Relaxation rate of a kinetically constrained spin chain

In equilibrium the sites of an infinite chain independently hold 0 or 1, with probabilities 2/3 and 1/3. Site i is redrawn at rate 1 in the surroundings 0·00, 0·01, 0·10, 1·10, 1·11 and at rate 2 in the surroundings 0·11, 1·00 (the dot is site i), and is frozen otherwise. Bound the generator's gap Δ.

All bounds are rounded outwards (lower ones down, upper ones up). The percentage width comes from the printed bounds, as does the percentage after “at least”, which is rounded down.

Minus the generator is H = Σhᵢ, where hᵢ = g(1 − average over site i), and the rate g depends on the context, which is written with a dot for that site. A site with 11 on its right is always mobile, so that string can spread to free any site, and only constants are invariant.

On 2 free sites (in parentheses) between fixed ones, the slowest blocks of H are
0(00,01,10,11)00 (and 1 more with this spectrum): [[2,−1,−1,0], [−2,3,0,−1], [−2,0,4,−2], [0,−2,−4,6]]/3, characteristic polynomial x(x − 1)(3x² − 12x + 10), eigenvalues 0, 1, (6 − √6)/3, (6 + √6)/3
0(00,01,10,11)01: [[2,−1,−1,0], [−2,3,0,−1], [−2,0,2,0], [0,−2,0,2]]/3, characteristic polynomial x(x − 1)(3x² − 6x + 2), eigenvalues 0, (3 − √3)/3, 1, (3 + √3)/3
1(00,01,10,11)01: [[3,−1,−2,0], [−2,3,0,−1], [−4,0,4,0], [0,−2,0,2]]/3, characteristic polynomial x(3x − 4)(3x² − 8x + 3), eigenvalues 0, (4 − √7)/3, 4/3, (4 + √7)/3
1(00,01,10,11)10: [[1,−1,0,0], [−2,3,0,−1], [0,0,1,−1], [0,−2,−2,4]]/3, characteristic polynomial x(x − 1)(3x² − 6x + 1), eigenvalues 0, (3 − √6)/3, 1, (3 + √6)/3
1(00,01,10,11)11: [[2,−2,0,0], [−4,5,0,−1], [0,0,1,−1], [0,−2,−2,4]]/3, characteristic polynomial x(9x³ − 36x² + 37x − 6), eigenvalues 0, 0.199, 1.39, 2.41

On 3 free sites, the slowest blocks of H are
0(000,001,010,011,100,101,110,111)01: [[3,−1,−1,0,−1,0,0,0], [−2,4,0,−1,0,−1,0,0], [−2,0,3,0,0,0,−1,0], [0,−2,0,4,0,0,0,−2], [−2,0,0,0,5,−1,−2,0], [0,−2,0,0,−2,5,0,−1], [0,0,−2,0,−4,0,6,0], [0,0,0,−4,0,−2,0,6]]/3, eigenvalues 0, 0.435, 1.04, 1.12, 1.60, …
0(000,001,010,011,100,101,110,111)10: [[3,−1,−1,0,−1,0,0,0], [−2,5,0,−2,0,−1,0,0], [−2,0,4,−1,0,0,−1,0], [0,−4,−2,8,0,0,0,−2], [−2,0,0,0,3,−1,0,0], [0,−2,0,0,−2,5,0,−1], [0,0,−2,0,0,0,3,−1], [0,0,0,−4,0,−2,−2,8]]/3, characteristic polynomial x(x − 1)(81x⁶ − 972x⁵ + 4572x⁴ − 10788x³ + 13401x² − 8232x + 1930), eigenvalues 0, 0.614, 1, 1.07, 1.78, …
1(000,001,010,011,100,101,110,111)01: [[4,−1,−1,0,−2,0,0,0], [−2,3,0,−1,0,0,0,0], [−2,0,3,0,0,0,−1,0], [0,−2,0,3,0,0,0,−1], [−4,0,0,0,7,−1,−2,0], [0,0,0,0,−2,3,0,−1], [0,0,−2,0,−4,0,6,0], [0,0,0,−2,0,−2,0,4]]/3, eigenvalues 0, 0.435, 0.657, 1.11, 1.55, …

A short certificate, checked exactly, is M = 0.45{h₁,h₂} + 0.55{h₂,h₃} + {h₁,h₃} + ΣᵢΣ_P aᵢ(P) g(P) Pᵢ ≥ 0, where h = Σg(P) P, with one projector P for each context:
context | g | a₁, a₂, a₃ | g − Σa
0·00 | 1 | 0.22, 0.08, 0.24 | 0.46
0·01 | 1 | −0.45, 0.4, 0.59 | 0.46
0·10 | 1 | 0.1, 0.2, 0.24 | 0.46
0·11 | 2 | 0.33, 0.55, 0.66 | 0.46
1·00 | 2 | 1.4, 0.32, −0.18 | 0.46
1·10 | 1 | 0.25, 0.37, −0.08 | 0.46
1·11 | 1 | 0.3, 0.35, −0.11 | 0.46
The anticommutators have total weight 1 at each distance up to 2, as in H², and farther terms commute and have products ≥ 0. So the translates of M add up to at most H² − 0.46H, and Δ ≥ 0.46.

Upper bounds. A test function Σₓe^(ikx)uₓ gives Δ ≤ f/S, its Dirichlet form over its variance, per site. Below, [w] is 1 where the string w occurs and 0 elsewhere. For u = [0] at k = 0, f sums probability × rate × |change|² over one direction of each move that contributes: 0(1→0)0 4/27 × 2/3 × 1; 0(1→0)10 4/81 × 2/3 × 1; 0(1→0)11 2/81 × 4/3 × 1; 1(1→0)00 4/81 × 4/3 × 1; 1(1→0)1 1/27 × 2/3 × 1. S is the Fourier sum of the covariances at all distances, and both come from unrounded values. The best few distinct bounds from each length of string, with k the best multiple of π/2 or π/3 for each u:
u | mean | covariance at distance 0, 1, … | k | S | f | Δ ≤
[0] | 2/3 | 2/9 | 0 | 2/9 | 62/243 | 31/27
[00] | 4/9 | 20/81, 8/81 | 0 | 4/9 | 128/243 | 32/27
[01] | 2/9 | 14/81, −4/81 | π | 22/81 | 94/243 | 47/33
[010] | 4/27 | 92/729, −16/729, 8/729 | π | 140/729 | 56/243 | 6/5
[101] | 2/27 | 50/729, −4/729, 8/729 | π | 74/729 | 98/729 | 49/37
[0000] | 16/81 | 1040/6561, 608/6561, 320/6561, 128/6561 | 0 | 3152/6561 | 4672/6561 | 292/197
[00000] | 32/243 | 0.114, 0.0704, 0.0412, 0.0217, … | 0 | 0.398 | 0.660 | 1.66
[000000] | 64/729 | 0.0801, 0.0508, 0.0313, 0.0183, … | 0 | 0.308 | 0.571 | 1.86
Optimizing u on 2, 3, 7, 9 sites (2, 4, 64, 256 parameters, 0.5 s) gives Δ ≤ 1.14, 1.064, 0.97170, 0.971650 at k = 0, π, π, π.

Lower bounds. Let εₘ be the least nonzero level of m consecutive terms with the worst fixed boundary. Terms more than 2 apart commute, so their products are ≥ 0, and ‖h‖ ≤ 2. Squaring the block and adding its translates, as Knabe did, then gives Δ ≥ (mεₘ − 2² × 2)/(m − 2), which no length below makes positive. More flexibly, a semidefinite program makes Σᵢⱼhᵢhⱼ/(m − |i − j|) − γΣhᵢ/m + Y⊗1 − 1⊗Y ≥ 0 on the block, where Y acts on the excited states of m − 1 terms, within each class of strings that they connect. Over all translates Y cancels and only distant products are missing, so H² ≥ γH and Δ ≥ γ.
m | largest matrix | εₘ ≥ | that boundary | unknowns in Y | γ | seconds
3 | 8 | 0.4351 | 0…01 | 48 | 0.656 | 0.05
4 | 16 | 0.4351 | 0…01 | 224 | 0.9660 | 0.08
5 | 32 | 0.4351 | 0…01 | 960 | 0.9705 | 0.6
6 | 64 | 0.4351 | 0…01 | 3968 | 0.971586 | 15
7 | 128 | 0.4351 | 0…01 | – | not run | 0.07
8 | 256 | 0.4351 | 0…01 | – | not run | 0.3

What mattered at m = 5. Each version of that inequality is limited by a worst block state (uncertified), whose products at distance 0, 1, … add up to about the best γ, in units of its energy. With Y = 0 it has ≈0, ≈0, <1, 48, 52% of its energy on successive terms, whereas Y forces equal shares.
version | % of its energy in the leading contexts | products by distance | γ
Y = 0 | 0·01: 52, 0·10: 23, 1·10: 12, 0·00: 9, the rest: 4 | 1.037, −0.751, 0.0001, 0.0001, ≈0 | 0.285
no products beyond distance 2 | 0·00: 32, 0·01: 17, 1·00: 16, 0·10: 13, the rest: 22 | 1.193, −0.206, −0.241 | 0.746
full | 0·00: 31, 0·01: 24, 1·00: 16, 1·10: 10, the rest: 19 | 1.198, −0.154, −0.196, 0.121, 0.002 | 0.9705

So 0.971586 ≤ Δ ≤ 0.971650, a width of 0.0066% of the upper bound. The level ε₈ ≤ 0.4352, with ≈0, ≈0, ≈0, ≈0, ≈0, 1, 47, 52% of its energy on successive terms (averaged over its degenerate states), lies at least 55% below Δ: the ends put it inside the bulk gap.